Two electrons in an elliptic quantum dot in a magnetic field

Two electrons in a trap with frequencies 1 and 2, and a magnetic field of cyclotron frequency 1, have the relative Hamiltonian H = p² + ¼[1.25x² + 4.25y²] − 0.5L + λ/r on ℝ², in oscillator units, with λ = 6 and L the angular momentum. E₁ ≤ E₂ ≤ … are its singlet levels that are even under inversion.

Bounds, including ρ, are rounded outwards (lower ones down, upper ones up), and the starting bound on E₉ is lowered by a further 0.001. Gaps come from the printed numbers.

At λ = 0 the modes have frequencies ½[√(3² + 1²) ∓ √(1² + 1²)], so the levels 0.87403(i + ½) + 2.28825(j + ½), with i + j even, begin with 1.5811 at (0, 0), 3.3292 at (2, 0), 4.7434 at (1, 1), 5.0773 at (4, 0), 6.1576 at (0, 2), 6.4915 at (3, 1), 6.8253 at (6, 0), 7.9057 at (2, 2) and 8.2395 at (5, 1). The tangent 6/r ≥ 9/2.32 − 3r²/2.32³ takes 0.9610 off each squared trap frequency, leaving modes 0.1711 and 2.0121. So E₁ ≥ 4.970 from 3.8793 + 0.5 × 0.1711 + 0.5 × 2.0121 and E₂ ≥ 5.313 from 3.8793 + 2.5 × 0.1711 + 0.5 × 2.0121.

Trial functions are rᵏ exp(ilθ) exp(−0.375r²), with θ the angle from the x axis and |l| ≤ k ≤ D, where the two lowest powers of l = 0 enter only as 1 + λr to keep ⟨H²⟩ finite. H sends rᵏ to (l² − k²)rᵏ⁻² + λrᵏ⁻¹ + (1.5k + 1.5 − 0.5l)rᵏ + (0.5 − 0.75 cos²θ)rᵏ⁺², and between l = −2, 0 and 2, cos²θ has diagonal 1/2, 1/2, 1/2 and couplings 1/4 and 1/4.

Levels rise with λ, and if Eₙ₊₁ ≥ ρ, a state with mean η < ρ and variance σ² proves Eₙ ≥ η − σ²/(ρ − η). So start from E₉ ≥ 8.238, and raise λ while the Ritz value of E₈ (D = 28) stays under that.
λ | Ritz values just below η | η − σ²/(ρ − η) | from here on
0.6 | 5.39, 6.57, 6.88, 7.08 | 8.2041 − (1.5×10⁻¹²)/(8.238 − 8.2041) | E₈ ≥ 8.204
2.3 | 6.09, 6.40, 7.48, 7.68 | 8.1704 − (8.9×10⁻⁹)/(8.204 − 8.1704) | E₇ ≥ 8.17
3.4 | 5.57, 6.59, 7.01, 7.99 | 8.1149 − (2.7×10⁻⁸)/(8.17 − 8.1149) | E₆ ≥ 8.114
3.6 | 4.59, 5.69, 6.68, 7.11 | 8.0794 − (5.8×10⁻⁹)/(8.114 − 8.0794) | E₅ ≥ 8.079
5.4 | 5.47, 6.65, 7.49 | 8.0129 − (1.5×10⁻⁹)/(8.079 − 8.0129) | E₄ ≥ 8.012

At λ = 6, take ρ = 8.012. On the lowest three Ritz vectors, each negative eigenvalue μ of H − ρ against (H − ρ)² gives one of Lehmann's lower bounds ρ + 1/μ, from E₃ down. E₁'s gap is relative to its Coulomb shift 4.16.
D | functions | E₃ | E₂ | E₁ | σ² for E₁ | gap | time
4 | 12 | [6.74, 8.38] | [5.69, 7.29] | ≤ 5.842 | 0.33 | – | 10 ms
6 | 24 | [6.98, 7.98] | [5.75, 7.06] | [−5.28, 5.76] | 0.080 | 265% | 20 ms
8 | 40 | [7.10, 7.83] | [6.32, 6.98] | [5.718, 5.740] | 0.016 | 0.53% | 20 ms
12 | 84 | [7.664, 7.759] | [6.9361, 6.9429] | [5.73713, 5.73729] | 0.00032 | 0.0038% | 50 ms
16 | 144 | [7.7517, 7.7548] | [6.94193, 6.94206] | [5.7372517, 5.7372534] | 3.7×10⁻⁶ | 4.1×10⁻⁵% | 70 ms
24 | 312 | [7.75465098, 7.75465158] | [6.942044859, 6.942044874] | [5.737253079, 5.737253080] | 2.2×10⁻¹⁰ | 2.4×10⁻⁸% | 0.20 s
Neither 3.3292 nor 5.313 could have served as Temple's ρ for E₁. E₁'s trial state has weights 0.0018, 0.0394, 0.3834, 0.4279, 0.1236, 0.0208, 0.0026, 0.0003 in l = −4, −2, 0, 2, 4, 6, 8, 10, and under 0.0001 in each other l.